# Ruling out fractional charges with products of consecutive integers: 8 electrons in 7 orbitals of the molecule [NH2][GeH]([NH2])[F] with its N3–H8 and N3–H9 bonds stretched to 1.15 Å

The molecule FGeH₅N₂ (SMILES [NH2][GeH]([NH2])[F], with its heavy atoms numbered from the left), with its N3–H8 and N3–H9 bonds stretched from 1.01 to 1.15 Å. Bond lengths in Å: Ge–N3 1.79. We keep 8 electrons in 7 atom-centred combinations of RHF/def2-SVP orbitals, and freeze the other 52. They are 1 = sp(Ge→N3), 2 = sp(N3→Ge), 3 = sp(N3), 4 = sp(N3→H8), 5 = s(H8), 6 = sp(N3→H9), 7 = s(H9). Only h_pp and the Coulomb integrals (pp|qq) are kept, with the mean field of the other repulsion integrals included in h.

H = Σ h_pq E_pq + ½ Σ (pq|rs) (E_pq E_rs − δ_qr E_ps), where E_pq = a†_p↑ a_q↑ + a†_p↓ a_q↓. It is defined by these rounded integrals, in units of 5 millihartree, with h_pq = h_qp and (pq|rs) = (qp|rs) = (rs|pq). Any others are zero.
h11 = −485, h22 = −931, h33 = −846, h44 = −943, h55 = −580, h66 = −942, h77 = −579
(11|11) = 88, (11|22) = 81, (11|33) = 63, (11|44) = 64, (11|55) = 46, (11|66) = 65, (11|77) = 47, (22|22) = 170, (22|33) = 119, (22|44) = 134, (22|55) = 70, (22|66) = 134, (22|77) = 70, (33|33) = 132, (33|44) = 125, (33|55) = 71, (33|66) = 125, (33|77) = 71, (44|44) = 176, (44|55) = 97, (44|66) = 143, (44|77) = 75, (55|55) = 153, (55|66) = 75, (55|77) = 51, (66|66) = 176, (66|77) = 97, (77|77) = 153

Proved bounds with decimals are rounded down, and the gaps between bounds come from the printed numbers. Means, estimates and other approximate numbers below are rounded one at a time, so a list of them can miss its exact total in the last digit, and one that shows as zero may just be small. The bounds and gains that are used to compare choices come from unrounded coefficients, so a proof with rounded ones can differ from them. Choices that are combined are tuned again together, so their gains do not simply add.

With no hopping, H depends only on the occupations n_p, which are 0, 1 or 2 and add up to 8:
H = Σ h_pp n_p + ½ Σ (pp|pp) n_p (n_p − 1) + Σ_{p<q} (pp|qq) n_p n_q.
Its lowest value E belongs to the best way of assigning whole electrons to the atoms' orbitals. Finding that is hard in general, and a lower bound that is to stay tight as a real molecule's bonds are pulled apart has to solve a problem of this type. The aim is to prove which assignment is best without listing them all.

## Letting the occupations be any real numbers

Eliminate n7 with the total, and complete the square in each of the others. The weights are all positive, and the constant that is left gives E ≥ −3686.44. All the squares vanish when every orbital has the same potential, as in electronegativity equalization, which happens at
n ≈ (0.10, 2.14, 1.92, 1.09, 0.84, 1.06, 0.84).

## A good assignment

Rounding these so as to keep their total gives the occupations 0221111, with the energy −3682. Now try moving one electron at a time.
From 0221111, the best moves change the energy by 25 for 3 → 4, 26 for 3 → 6, 34 for 4 → 6 and 32 for 6 → 4. None of them lowers it, so E ≤ −3682.

## Using that they are integers

Any sum q of occupations, with signs, is an integer, so (q − k)(q − k − 1) ≥ 0 for every integer k. Products of any two of the n_p and 2 − n_p are nonnegative too. We may subtract positive multiples of these from H, so long as its quadratic part stays positive, and complete the squares again. A product can help only if it is negative where the bound is now reached. And if the proof is to be exact, the product must be zero for the best assignment.

So in each round we use the unrounded occupations to evaluate (q − k)(q − k − 1) for every short sum q, with the k that makes it lowest, and every product of two of the n_p and 2 − n_p. Each table below has up to ten of the negative ones, picked to favour those that are short, strongly negative, and zero for our assignment. Rounding their tuned multiples can make the quadratic part negative, so we try five choices of safety margin and number of decimals, and keep the first whose bound rounds up to the highest integer.

## Round 1

With sums of up to four occupations, there are 560 products to choose from.

| product | its value there | gain, if it alone is added (computed) |
| --- | --- | --- |
| (n2 − 2)(n2 − 3) | −0.12 | 0.4 |
| n1 (n1 − 1) | −0.09 | 0.3 |
| n5 (n5 − 1) | −0.13 | 1.3 |
| n7 (n7 − 1) | −0.14 | 1.4 |
| (n1 + n2 − 2)(n1 + n2 − 3) | −0.19 | 1.3 |
| (n2 − n5 − 1)(n2 − n5 − 2) | −0.21 | 1.6 |
| (n2 − n7 − 1)(n2 − n7 − 2) | −0.21 | 1.6 |
| (n3 + n5 − 2)(n3 + n5 − 3) | −0.18 | 0.7 |
| (n3 + n7 − 2)(n3 + n7 − 3) | −0.19 | 0.8 |
| (n5 + n7 − 1)(n5 + n7 − 2) | −0.22 | 3.2 |

Each of these is zero for 0221111.

Tuning all the multiples together, and leaving out those that add little, subtract
20 n5 (n5 − 1) + 12 n7 (n7 − 1) + 10(n2 − n7 − 1)(n2 − n7 − 2) + 2(n3 + n5 − 2)(n3 + n5 − 3)
Completing the squares exactly then gives E ≥ −3682.05.

## Result

Every assignment has an integer energy, so the bound can be rounded up. That proves that E = −3682 exactly for this Hamiltonian, and that no assignment is better than 0221111. Letting the occupations be any real numbers made the first bound too low by about 22 millihartree.

# The same method for H₇⁻ as a straight chain with spacing 0.95 Å

H₇⁻, as a straight chain with spacing 0.95 Å. We keep all 8 electrons, in 7 atom-centred combinations of ROHF/cc-pVDZ orbitals of the triplet. They are 1 = s(H1), 2 = s(H2), 3 = s(H3), 4 = s(H4), 5 = s(H5), 6 = s(H6), 7 = s(H7). Only h_pp and the Coulomb integrals (pp|qq) are kept, with the mean field of the other repulsion integrals included in h.

H = Σ h_pq E_pq + ½ Σ (pq|rs) (E_pq E_rs − δ_qr E_ps), where E_pq = a†_p↑ a_q↑ + a†_p↓ a_q↓. It is defined by these rounded integrals, in millihartree, with h_pq = h_qp and (pq|rs) = (qp|rs) = (rs|pq). Any others are zero.
h11 = −1592, h22 = −2025, h33 = −2147, h44 = −2191, h55 = −2147, h66 = −2025, h77 = −1592
(11|11) = 589, (11|22) = 397, (11|33) = 246, (11|44) = 173, (11|55) = 130, (11|66) = 110, (11|77) = 89, (22|22) = 791, (22|33) = 474, (22|44) = 271, (22|55) = 182, (22|66) = 142, (22|77) = 110, (33|33) = 845, (33|44) = 471, (33|55) = 268, (33|66) = 182, (33|77) = 130, (44|44) = 791, (44|55) = 471, (44|66) = 271, (44|77) = 173, (55|55) = 845, (55|66) = 474, (55|77) = 246, (66|66) = 791, (66|77) = 397, (77|77) = 589

With no hopping, H depends only on the occupations n_p, which are 0, 1 or 2 and add up to 8:
H = Σ h_pp n_p + ½ Σ (pp|pp) n_p (n_p − 1) + Σ_{p<q} (pp|qq) n_p n_q.
Its lowest value E belongs to the best way of assigning whole electrons to the atoms' orbitals.

## Letting the occupations be any real numbers

Eliminate n7 with the total, and complete the square in each of the others. The weights are all positive, and the constant that is left gives E ≥ −8298.0. All the squares vanish when every orbital has the same potential, as in electronegativity equalization, which happens at
n ≈ (1.53, 1.02, 0.92, 1.05, 0.92, 1.02, 1.53).

## A good assignment

Rounding these so as to keep their total gives the occupations 1111112, with the energy −8170. Now try moving one electron at a time.
From 1111112, the best moves change the energy by 173 for 2 → 1, 173 for 6 → 1, 0 for 7 → 1 and 200 for 7 → 2. None of them lowers it, so E ≤ −8170.

## Round 1

With sums of up to four occupations, there are 560 products to choose from.

| product | its value there | gain, if it alone is added (computed) |
| --- | --- | --- |
| (n1 − 1)(n1 − 2) | −0.25 | 49 |
| (n7 − 1)(n7 − 2) | −0.25 | 49 |
| (n1 + n2 − 2)(n1 + n2 − 3) | −0.25 | 48 |
| (n1 + n3 − 2)(n1 + n3 − 3) | −0.25 | 23 |
| (n1 + n5 − 2)(n1 + n5 − 3) | −0.25 | 24 |
| (n1 + n6 − 2)(n1 + n6 − 3) | −0.25 | 22 |
| (n2 + n7 − 2)(n2 + n7 − 3) | −0.25 | 22 |
| (n3 + n7 − 2)(n3 + n7 − 3) | −0.25 | 24 |
| (n5 + n7 − 2)(n5 + n7 − 3) | −0.25 | 23 |
| (n6 + n7 − 2)(n6 + n7 − 3) | −0.25 | 48 |

Each of these is zero for 1111112.

Tuning all the multiples together, and leaving out those that add little, subtract
62(n1 − 1)(n1 − 2) + 64(n7 − 1)(n7 − 2) + 136(n1 + n2 − 2)(n1 + n2 − 3) + 50(n1 + n3 − 2)(n1 + n3 − 3) + 49(n5 + n7 − 2)(n5 + n7 − 3) + 137(n6 + n7 − 2)(n6 + n7 − 3)
Completing the squares exactly then gives E ≥ −8175.6.

## Round 2

With the best multiples the quadratic part becomes flat in some directions, so the bound is now reached on a whole line or plane, and what matters is a product's mean over a distribution there. The distribution that the products so far can't rule out has means and variances of about
(1.53, 1.07, 0.86, 1.07, 0.86, 1.07, 1.53) and (0.25, 0.00, 0.00, 0.00, 0.00, 0.00, 0.25).

| product | its mean there | gain, if it alone is added (computed) |
| --- | --- | --- |
| n3 (n3 − 1) | −0.12 | 2 |
| n5 (n5 − 1) | −0.12 | 2 |
| (n2 − n3)(n2 − n3 − 1) | −0.17 | 2 |
| (n2 − n5)(n2 − n5 − 1) | −0.17 | 3 |
| (n3 + n5 − 1)(n3 + n5 − 2) | −0.20 | 4 |
| (n3 − n4 + 1)(n3 − n4) | −0.17 | 2 |
| (n3 − n6 + 1)(n3 − n6) | −0.17 | 3 |
| (n4 − n5)(n4 − n5 − 1) | −0.17 | 2 |
| (n5 − n6 + 1)(n5 − n6) | −0.17 | 2 |
| (n3 + n5 − n4)(n3 + n5 − n4 − 1) | −0.23 | 3 |

Each of these is zero for 1111112.

Tuning all the multiples together, and leaving out those that add little, subtract in all
45.9(n1 − 1)(n1 − 2) + 48.5(n7 − 1)(n7 − 2) + 143.4(n1 + n2 − 2)(n1 + n2 − 3) + 58.2(n1 + n3 − 2)(n1 + n3 − 3) + 58.8(n5 + n7 − 2)(n5 + n7 − 3) + 144.9(n6 + n7 − 2)(n6 + n7 − 3) + 29.7 n3 (n3 − 1) + 29.7 n5 (n5 − 1)
Completing the squares exactly then gives E ≥ −8170.9.

## Result

Every assignment has an integer energy, so the bound can be rounded up. That proves that E = −8170 exactly for this Hamiltonian, and that no assignment is better than 1111112. Letting the occupations be any real numbers made the first bound too low by about 128 millihartree.

# The same method for H₇⁻ as a straight chain with spacing 1.15 Å

H₇⁻, as a straight chain with spacing 1.15 Å. We keep all 8 electrons, in 7 atom-centred combinations of ROHF/cc-pVDZ orbitals of the triplet. They are 1 = s(H1), 2 = s(H2), 3 = s(H3), 4 = s(H4), 5 = s(H5), 6 = s(H6), 7 = s(H7). Only h_pp and the Coulomb integrals (pp|qq) are kept, with the mean field of the other repulsion integrals included in h.

H = Σ h_pq E_pq + ½ Σ (pq|rs) (E_pq E_rs − δ_qr E_ps), where E_pq = a†_p↑ a_q↑ + a†_p↓ a_q↓. It is defined by these rounded integrals, in millihartree, with h_pq = h_qp and (pq|rs) = (qp|rs) = (rs|pq). Any others are zero.
h11 = −1490, h22 = −1854, h33 = −1979, h44 = −2022, h55 = −1979, h66 = −1854, h77 = −1490
(11|11) = 607, (11|22) = 368, (11|33) = 218, (11|44) = 148, (11|55) = 111, (11|66) = 91, (11|77) = 75, (22|22) = 738, (22|33) = 419, (22|44) = 231, (22|55) = 153, (22|66) = 117, (22|77) = 91, (33|33) = 767, (33|44) = 405, (33|55) = 223, (33|66) = 153, (33|77) = 111, (44|44) = 720, (44|55) = 405, (44|66) = 231, (44|77) = 148, (55|55) = 767, (55|66) = 419, (55|77) = 218, (66|66) = 738, (66|77) = 368, (77|77) = 607

With no hopping, H depends only on the occupations n_p, which are 0, 1 or 2 and add up to 8:
H = Σ h_pp n_p + ½ Σ (pp|pp) n_p (n_p − 1) + Σ_{p<q} (pp|qq) n_p n_q.
Its lowest value E belongs to the best way of assigning whole electrons to the atoms' orbitals.

## Letting the occupations be any real numbers

Eliminate n7 with the total, and complete the square in each of the others. The weights are all positive, and the constant that is left gives E ≥ −7978.5. All the squares vanish when every orbital has the same potential, as in electronegativity equalization, which happens at
n ≈ (1.41, 1.03, 0.99, 1.14, 0.99, 1.03, 1.41).

## A good assignment

Rounding these so as to keep their total gives the occupations 2111111, with the energy −7837. Now try moving one electron at a time.
From 2111111, the best moves change the energy by 135 for 1 → 2, 138 for 1 → 4, 135 for 1 → 6 and 0 for 1 → 7. None of them lowers it, so E ≤ −7837.

## Round 1

With sums of up to four occupations, there are 560 products to choose from.

| product | its value there | gain, if it alone is added (computed) |
| --- | --- | --- |
| (n1 − 1)(n1 − 2) | −0.24 | 40 |
| (n7 − 1)(n7 − 2) | −0.24 | 40 |
| (n1 + n2 − 2)(n1 + n2 − 3) | −0.25 | 44 |
| (n1 + n3 − 2)(n1 + n3 − 3) | −0.24 | 19 |
| (n1 + n4 − 2)(n1 + n4 − 3) | −0.25 | 24 |
| (n1 + n5 − 2)(n1 + n5 − 3) | −0.24 | 19 |
| (n1 + n6 − 2)(n1 + n6 − 3) | −0.25 | 22 |
| (n2 + n7 − 2)(n2 + n7 − 3) | −0.25 | 22 |
| (n4 + n7 − 2)(n4 + n7 − 3) | −0.25 | 24 |
| (n6 + n7 − 2)(n6 + n7 − 3) | −0.25 | 44 |

Each of these is zero for 2111111.

Tuning all the multiples together, and leaving out those that add little, subtract
124.3(n7 − 1)(n7 − 2) + 176.8(n1 + n2 − 2)(n1 + n2 − 3) + 88.7(n1 + n3 − 2)(n1 + n3 − 3) + 46.1(n1 + n4 − 2)(n1 + n4 − 3) + 95(n6 + n7 − 2)(n6 + n7 − 3)
Completing the squares exactly then gives E ≥ −7851.2.

## Round 2

With the best multiples the quadratic part becomes flat in some directions, so the bound is now reached on a whole line or plane, and what matters is a product's mean over a distribution there. The distribution that the products so far can't rule out has means and variances of about
(1.34, 1.10, 0.93, 1.22, 1.02, 1.07, 1.33) and (0.23, 0.00, 0.00, 0.00, 0.00, 0.00, 0.22).

| product | its mean there | gain, if it alone is added (computed) |
| --- | --- | --- |
| (n2 − 1)(n2 − 2) | −0.09 | 0 |
| (n4 − 1)(n4 − 2) | −0.17 | 6 |
| (n1 + n7 − 2)(n1 + n7 − 3) | −0.22 | 9 |
| (n2 + n4 − 2)(n2 + n4 − 3) | −0.21 | 2 |
| (n3 − n4 + 1)(n3 − n4) | −0.20 | 2 |
| (n4 + n5 − 2)(n4 + n5 − 3) | −0.18 | 6 |
| (n4 + n6 − 2)(n4 + n6 − 3) | −0.20 | 5 |
| (n1 + n3 + n7 − 3)(n1 + n3 + n7 − 4) | −0.24 | 4 |
| (n1 + n7 − n4 − 1)(n1 + n7 − n4 − 2) | −0.25 | 9 |
| (n2 + n4 + n6 − 3)(n2 + n4 + n6 − 4) | −0.24 | 3 |

Each of these is zero for 2111111.

Tuning all the multiples together, and leaving out those that add little, subtract in all
130.8(n7 − 1)(n7 − 2) + 173.5(n1 + n2 − 2)(n1 + n2 − 3) + 88.6(n1 + n3 − 2)(n1 + n3 − 3) + 45.2(n1 + n4 − 2)(n1 + n4 − 3) + 92.7(n6 + n7 − 2)(n6 + n7 − 3) + 24.8(n4 − 1)(n4 − 2) + 39.8(n1 + n7 − 2)(n1 + n7 − 3) + 19.4(n4 + n5 − 2)(n4 + n5 − 3)
Completing the squares exactly then gives E ≥ −7839.6.

## Round 3

With the best multiples the quadratic part becomes flat in some directions, so the bound is now reached on a whole line or plane, and what matters is a product's mean over a distribution there. The distribution that the products so far can't rule out has means and variances of about
(1.54, 0.82, 1.18, 1.00, 1.00, 1.00, 1.45) and (0.23, 0.00, 0.00, 0.00, 0.00, 0.00, 0.25).

| product | its mean there | gain, if it alone is added (computed) |
| --- | --- | --- |
| (n3 − 1)(n3 − 2) | −0.15 | 2 |
| n2 (n2 − 1) | −0.15 | 2 |
| (n2 + n4 − 1)(n2 + n4 − 2) | −0.15 | 1 |
| (n2 + n5 − 1)(n2 + n5 − 2) | −0.14 | 2 |
| (n2 + n6 − 1)(n2 + n6 − 2) | −0.15 | 2 |
| (n2 − n3 + 1)(n2 − n3) | −0.23 | 2 |
| (n3 + n4 − 2)(n3 + n4 − 3) | −0.15 | 2 |
| (n3 + n5 − 2)(n3 + n5 − 3) | −0.15 | 2 |
| (n3 + n6 − 2)(n3 + n6 − 3) | −0.14 | 2 |
| (n2 + n6 − n3)(n2 + n6 − n3 − 1) | −0.23 | 1 |

Each of these is zero for 2111111.

Tuning all the multiples together, and leaving out those that add little, subtract in all
129(n7 − 1)(n7 − 2) + 177(n1 + n2 − 2)(n1 + n2 − 3) + 91(n1 + n3 − 2)(n1 + n3 − 3) + 42(n1 + n4 − 2)(n1 + n4 − 3) + 92(n6 + n7 − 2)(n6 + n7 − 3) + 37(n4 − 1)(n4 − 2) + 40(n1 + n7 − 2)(n1 + n7 − 3) + 29(n4 + n5 − 2)(n4 + n5 − 3) + 22(n3 − 1)(n3 − 2)
Completing the squares exactly then gives E ≥ −7837.5.

## Result

Every assignment has an integer energy, so the bound can be rounded up. That proves that E = −7837 exactly for this Hamiltonian, and that no assignment is better than 2111111. Letting the occupations be any real numbers made the first bound too low by about 142 millihartree.

# The same method for H₇⁻ as a straight chain with spacing 2.15 Å

H₇⁻, as a straight chain with spacing 2.15 Å. We keep all 8 electrons, in 7 atom-centred combinations of ROHF/cc-pVDZ orbitals of the triplet. They are 1 = s(H1), 2 = s(H2), 3 = s(H3), 4 = s(H4), 5 = s(H5), 6 = s(H6), 7 = s(H7). Only h_pp and the Coulomb integrals (pp|qq) are kept, with the mean field of the other repulsion integrals included in h.

H = Σ h_pq E_pq + ½ Σ (pq|rs) (E_pq E_rs − δ_qr E_ps), where E_pq = a†_p↑ a_q↑ + a†_p↓ a_q↓. It is defined by these rounded integrals, in millihartree, with h_pq = h_qp and (pq|rs) = (qp|rs) = (rs|pq). Any others are zero.
h11 = −1101, h22 = −1314, h33 = −1395, h44 = −1414, h55 = −1395, h66 = −1314, h77 = −1101
(11|11) = 624, (11|22) = 236, (11|33) = 124, (11|44) = 82, (11|55) = 61, (11|66) = 50, (11|77) = 41, (22|22) = 585, (22|33) = 252, (22|44) = 127, (22|55) = 83, (22|66) = 64, (22|77) = 50, (33|33) = 623, (33|44) = 243, (33|55) = 123, (33|66) = 83, (33|77) = 61, (44|44) = 577, (44|55) = 243, (44|66) = 127, (44|77) = 82, (55|55) = 623, (55|66) = 252, (55|77) = 124, (66|66) = 585, (66|77) = 236, (77|77) = 624

With no hopping, H depends only on the occupations n_p, which are 0, 1 or 2 and add up to 8:
H = Σ h_pp n_p + ½ Σ (pp|pp) n_p (n_p − 1) + Σ_{p<q} (pp|qq) n_p n_q.
Its lowest value E belongs to the best way of assigning whole electrons to the atoms' orbitals.

## Letting the occupations be any real numbers

Eliminate n7 with the total, and complete the square in each of the others. The weights are all positive, and the constant that is left gives E ≥ −6396.4. All the squares vanish when every orbital has the same potential, as in electronegativity equalization, which happens at
n ≈ (1.17, 1.16, 1.08, 1.18, 1.08, 1.16, 1.17).

## A good assignment

Rounding these so as to keep their total gives the occupations 1112111, with the energy −6223. Now try moving one electron at a time.
From 1112111, the best moves change the energy by 16 for 4 → 2, 47 for 4 → 3, 47 for 4 → 5 and 16 for 4 → 6. None of them lowers it, so E ≤ −6223.

## Round 1

With sums of up to four occupations, there are 560 products to choose from.

| product | its value there | gain, if it alone is added (computed) |
| --- | --- | --- |
| (n1 − 1)(n1 − 2) | −0.14 | 8 |
| (n2 − 1)(n2 − 2) | −0.13 | 6 |
| (n4 − 1)(n4 − 2) | −0.15 | 7 |
| (n6 − 1)(n6 − 2) | −0.13 | 6 |
| (n7 − 1)(n7 − 2) | −0.14 | 8 |
| (n1 + n4 − 2)(n1 + n4 − 3) | −0.23 | 17 |
| (n1 + n7 − 2)(n1 + n7 − 3) | −0.22 | 19 |
| (n2 + n4 − 2)(n2 + n4 − 3) | −0.23 | 14 |
| (n4 + n6 − 2)(n4 + n6 − 3) | −0.23 | 14 |
| (n4 + n7 − 2)(n4 + n7 − 3) | −0.23 | 17 |

Each of these is zero for 1112111.

Tuning all the multiples together, and leaving out those that add little, subtract
145.1(n1 − 1)(n1 − 2) + 138.8(n2 − 1)(n2 − 2) + 138.8(n6 − 1)(n6 − 2) + 145(n7 − 1)(n7 − 2) + 50.7(n1 + n4 − 2)(n1 + n4 − 3) + 50.8(n4 + n7 − 2)(n4 + n7 − 3)
Completing the squares exactly then gives E ≥ −6315.9.

## Round 2

With the best multiples the quadratic part becomes flat in some directions, so the bound is now reached on a whole line or plane, and what matters is a product's mean over a distribution there. The distribution that the products so far can't rule out has means and variances of about
(1.05, 1.09, 1.29, 1.13, 1.29, 1.09, 1.05) and (0.05, 0.08, 0.00, 0.03, 0.00, 0.08, 0.05).

| product | its mean there | gain, if it alone is added (computed) |
| --- | --- | --- |
| (n3 − 1)(n3 − 2) | −0.21 | 16 |
| (n4 − 1)(n4 − 2) | −0.09 | 5 |
| (n5 − 1)(n5 − 2) | −0.21 | 16 |
| (n1 + n3 − 2)(n1 + n3 − 3) | −0.18 | 9 |
| (n1 + n5 − 2)(n1 + n5 − 3) | −0.18 | 10 |
| (n3 + n4 − 2)(n3 + n4 − 3) | −0.22 | 21 |
| (n3 + n5 − 2)(n3 + n5 − 3) | −0.24 | 15 |
| (n3 + n7 − 2)(n3 + n7 − 3) | −0.18 | 10 |
| (n4 + n5 − 2)(n4 + n5 − 3) | −0.22 | 21 |
| (n5 + n7 − 2)(n5 + n7 − 3) | −0.18 | 9 |

Each of these is zero for 1112111.

Tuning all the multiples together, and leaving out those that add little, subtract in all
167(n1 − 1)(n1 − 2) + 154(n2 − 1)(n2 − 2) + 154(n6 − 1)(n6 − 2) + 167(n7 − 1)(n7 − 2) + 73(n3 − 1)(n3 − 2) + 79(n4 − 1)(n4 − 2) + 73(n5 − 1)(n5 − 2) + 68(n3 + n4 − 2)(n3 + n4 − 3) + 68(n4 + n5 − 2)(n4 + n5 − 3)
Completing the squares exactly then gives E ≥ −6260.7.

## Round 3

With the best multiples the quadratic part becomes flat in some directions, so the bound is now reached on a whole line or plane, and what matters is a product's mean over a distribution there. The distribution that the products so far can't rule out has means and variances of about
(1.08, 1.33, 1.09, 1.00, 1.09, 1.33, 1.08) and (0.08, 0.22, 0.08, 0.00, 0.08, 0.22, 0.08).

| product | its mean there | gain, if it alone is added (computed) |
| --- | --- | --- |
| (n1 + n2 − 2)(n1 + n2 − 3) | −0.21 | 13 |
| (n1 + n5 − 2)(n1 + n5 − 3) | −0.14 | 1 |
| (n2 + n3 − 2)(n2 + n3 − 3) | −0.21 | 7 |
| (n2 + n6 − 2)(n2 + n6 − 3) | −0.23 | 1 |
| (n3 + n5 − 2)(n3 + n5 − 3) | −0.15 | 1 |
| (n5 + n6 − 2)(n5 + n6 − 3) | −0.21 | 7 |
| (n6 + n7 − 2)(n6 + n7 − 3) | −0.21 | 13 |
| (n1 + n2 + n3 − 3)(n1 + n2 + n3 − 4) | −0.24 | 20 |
| (n2 + n4 + n6 − 3)(n2 + n4 + n6 − 4) | −0.23 | 1 |
| (n5 + n6 + n7 − 3)(n5 + n6 + n7 − 4) | −0.24 | 20 |

Each of these is zero for 1112111.

Tuning all the multiples together, and leaving out those that add little, subtract in all
91(n1 − 1)(n1 − 2) + 56(n2 − 1)(n2 − 2) + 111(n6 − 1)(n6 − 2) + 172(n7 − 1)(n7 − 2) + 81(n3 − 1)(n3 − 2) + 89(n4 − 1)(n4 − 2) + 39(n3 + n4 − 2)(n3 + n4 − 3) + 76(n4 + n5 − 2)(n4 + n5 − 3) + 114(n1 + n2 − 2)(n1 + n2 − 3) + 59(n1 + n5 − 2)(n1 + n5 − 3) + 63(n2 + n3 − 2)(n2 + n3 − 3) + 30(n5 + n6 − 2)(n5 + n6 − 3) + 92(n5 + n6 + n7 − 3)(n5 + n6 + n7 − 4)
Completing the squares exactly then gives E ≥ −6223.6.

## Result

Every assignment has an integer energy, so the bound can be rounded up. That proves that E = −6223 exactly for this Hamiltonian, and that no assignment is better than 1112111. Letting the occupations be any real numbers made the first bound too low by about 173 millihartree.

# The same method for 8 electrons in 7 orbitals of methylhydrazine with its N2–N3 bond stretched to 1.65 Å

Methylhydrazine (CH₆N₂, SMILES CNN, with its heavy atoms numbered from the left), with its N2–N3 bond stretched from 1.42 to 1.65 Å. Bond lengths in Å: C–N2 1.45; N2–H7 1.02. We keep 8 electrons in 7 atom-centred combinations of RHF/cc-pVDZ orbitals, and freeze the other 18. They are 1 = sp(C→N2), 2 = sp(N2→C), 3 = sp(N2→H7), 4 = s(H7), 5 = sp(N2), 6 = sp(N2→N3), 7 = sp(N3→N2). Only h_pp and the Coulomb integrals (pp|qq) are kept, with the mean field of the other repulsion integrals included in h.

H = Σ h_pq E_pq + ½ Σ (pq|rs) (E_pq E_rs − δ_qr E_ps), where E_pq = a†_p↑ a_q↑ + a†_p↓ a_q↓. It is defined by these rounded integrals, in units of 5 millihartree, with h_pq = h_qp and (pq|rs) = (qp|rs) = (rs|pq). Any others are zero.
h11 = −600, h22 = −959, h33 = −966, h44 = −600, h55 = −872, h66 = −927, h77 = −578
(11|11) = 154, (11|22) = 104, (11|33) = 78, (11|44) = 55, (11|55) = 74, (11|66) = 78, (11|77) = 49, (22|22) = 191, (22|33) = 148, (22|44) = 80, (22|55) = 130, (22|66) = 145, (22|77) = 69, (33|33) = 192, (33|44) = 107, (33|55) = 131, (33|66) = 146, (33|77) = 70, (44|44) = 157, (44|55) = 76, (44|66) = 80, (44|77) = 51, (55|55) = 148, (55|66) = 128, (55|77) = 67, (66|66) = 167, (66|77) = 89, (77|77) = 163

With no hopping, H depends only on the occupations n_p, which are 0, 1 or 2 and add up to 8:
H = Σ h_pp n_p + ½ Σ (pp|pp) n_p (n_p − 1) + Σ_{p<q} (pp|qq) n_p n_q.
Its lowest value E belongs to the best way of assigning whole electrons to the atoms' orbitals.

## Letting the occupations be any real numbers

Eliminate n7 with the total, and complete the square in each of the others. The weights are all positive, and the constant that is left gives E ≥ −3682.92. All the squares vanish when every orbital has the same potential, as in electronegativity equalization, which happens at
n ≈ (0.77, 1.27, 1.42, 0.58, 1.98, 0.87, 1.10).

## A good assignment

Rounding these so as to keep their total gives the occupations 1111211, with the energy −3665. Now try moving one electron at a time.
From 1111211, the best moves change the energy by 22 for 1 → 2, 5 for 4 → 3, 24 for 5 → 3 and 24 for 5 → 6. None of them lowers it, so E ≤ −3665.

## Round 1

With sums of up to four occupations, there are 560 products to choose from.

| product | its value there | gain, if it alone is added (computed) |
| --- | --- | --- |
| (n2 − 1)(n2 − 2) | −0.20 | 1.7 |
| (n3 − 1)(n3 − 2) | −0.24 | 4.0 |
| n1 (n1 − 1) | −0.18 | 2.8 |
| n4 (n4 − 1) | −0.24 | 9.2 |
| (n1 + n6 − 1)(n1 + n6 − 2) | −0.23 | 1.5 |
| (n2 + n7 − 2)(n2 + n7 − 3) | −0.23 | 2.1 |
| (n3 + n5 − 3)(n3 + n5 − 4) | −0.24 | 2.2 |
| (n3 + n7 − 2)(n3 + n7 − 3) | −0.25 | 3.3 |
| (n4 + n5 − 2)(n4 + n5 − 3) | −0.25 | 3.3 |
| (n4 + n6 − 1)(n4 + n6 − 2) | −0.25 | 2.4 |

Each of these is zero for 1111211.

Tuning all the multiples together, and leaving out those that add little, subtract
7(n2 − 1)(n2 − 2) + 9(n3 − 1)(n3 − 2) + 23 n1 (n1 − 1) + 43 n4 (n4 − 1)
Completing the squares exactly then gives E ≥ −3666.97.

## Round 2

With the best multiples the quadratic part becomes flat in some directions, so the bound is now reached on a whole line or plane, and what matters is a product's mean over a distribution there. The distribution that the products so far can't rule out has means and variances of about
(0.95, 1.06, 1.25, 0.76, 1.95, 1.03, 0.99) and (0.05, 0.05, 0.19, 0.18, 0.00, 0.01, 0.00).

| product | its mean there | gain, if it alone is added (computed) |
| --- | --- | --- |
| (n1 + n4 − 1)(n1 + n4 − 2) | −0.16 | 0.9 |
| (n1 − n3 + 1)(n1 − n3) | −0.16 | 0.9 |
| (n2 + n3 − 2)(n2 + n3 − 3) | −0.17 | 0.7 |
| (n2 − n4)(n2 − n4 − 1) | −0.17 | 0.7 |
| (n1 + n4 + n5 − 3)(n1 + n4 + n5 − 4) | −0.19 | 0.9 |
| (n1 + n4 + n7 − 2)(n1 + n4 + n7 − 3) | −0.18 | 1.5 |
| (n1 + n4 − n2)(n1 + n4 − n2 − 1) | −0.22 | 0.9 |
| (n1 − n2 − n3 + 2)(n1 − n2 − n3 + 1) | −0.23 | 0.9 |
| (n2 + n3 + n6 − 3)(n2 + n3 + n6 − 4) | −0.21 | 1.4 |
| (n2 + n6 − n4 − 1)(n2 + n6 − n4 − 2) | −0.21 | 1.2 |

Each of these is zero for 1111211.

Tuning all the multiples together, and leaving out those that add little, subtract in all
8(n2 − 1)(n2 − 2) + 9(n3 − 1)(n3 − 2) + 23 n1 (n1 − 1) + 38 n4 (n4 − 1) + 10(n1 + n4 + n7 − 2)(n1 + n4 + n7 − 3) + 5(n2 + n3 + n6 − 3)(n2 + n3 + n6 − 4)
Completing the squares exactly then gives E ≥ −3665.03.

## Result

Every assignment has an integer energy, so the bound can be rounded up. That proves that E = −3665 exactly for this Hamiltonian, and that no assignment is better than 1111211. Letting the occupations be any real numbers made the first bound too low by about 90 millihartree.